Onsager's bound for 34 line charges in an anisotropic harmonic trap

34 classical line charges (or point vortices) move in a plane: 30 of kind A (charge q = 1) and 4 of kind B (charge q = 4). A pair at distance r has the energy −qq′ ln r, and the trap gives each particle q(x² + 3y²)/2. Enclose the lowest energy E₀.

Bounds are rounded outwards (lower ones down, upper ones up). Gaps come from the printed bounds.

Onsager's idea is to smear each charge over a disc of radius a. By Newton's theorem that can only lower the repulsions, and it adds the self-energy q²(1/8 − ½ ln a). The result is a charged fluid, whose energy is convex in its density, so it can't lie below the fluid's equilibrium.

The fluid. A uniform ellipse with charge Q = 46 and semi-axes X, Y has the inner field 2Q(x/X, y/Y)/(X + Y). To cancel the trap it needs X(X + Y) = 92 and Y(X + Y) = 92/3. So (X + Y)² = 368/3, X = 8.3066 and Y = 2.7689. Its energy is Q²[3/8 − ½ ln((X + Y)/2)] = 2116[3/8 − ¼ ln(92/3)] = −1017.360.

Smearing also raises a particle's trap energy by (1/2)qa². The two costs are least at a² = (1/2)q, when the disc has the fluid's density, and then total q²(3/8 − ½ ln a). The table uses the unrounded a.
kind | a | cost each | cost in all
A | 0.7071 | 0.54829 | 16.449
B | 1.4142 | 3.22741 | 12.910
Subtracting 29.359 gives E₀ ≥ −1046.719.

The best of 300 numerical descents gives −1046.719 ≤ E₀ ≤ −1046.445. Smearing adds 11.75 to each of its second moments Σqx², which the table compares with the fluid's.
axis | fluid's edge | farthest particle | fluid's moment | crystal's | smeared crystal's
x | 8.31 | 7.64 | 793.5 | 781.5 | 793.3
y | 2.77 | 2.24 | 88.17 | 76.50 | 88.25

Overlapping discs account for 10.7% of the gap (uncertified, from unrounded values): 40 AA pairs within 1.41, the closest at 1.16 (6.8%); 17 AB pairs within 2.12, the closest at 1.94 (2.8%) and 1 BB pair within 2.83, the closest at 2.59 (1.1%). The rest is the smeared crystal's energy above the fluid's. Relative to Σq² = 94, the gap is 0.29%. Other shapes, each at its best size, do no better:
smearing | lower bound | gap
hollow rings | −1051.26 | 5.1%
Gaussian clouds | −1048.54 | 2.2%
discs of one radius, 1.011 | −1052.11 | 6.0%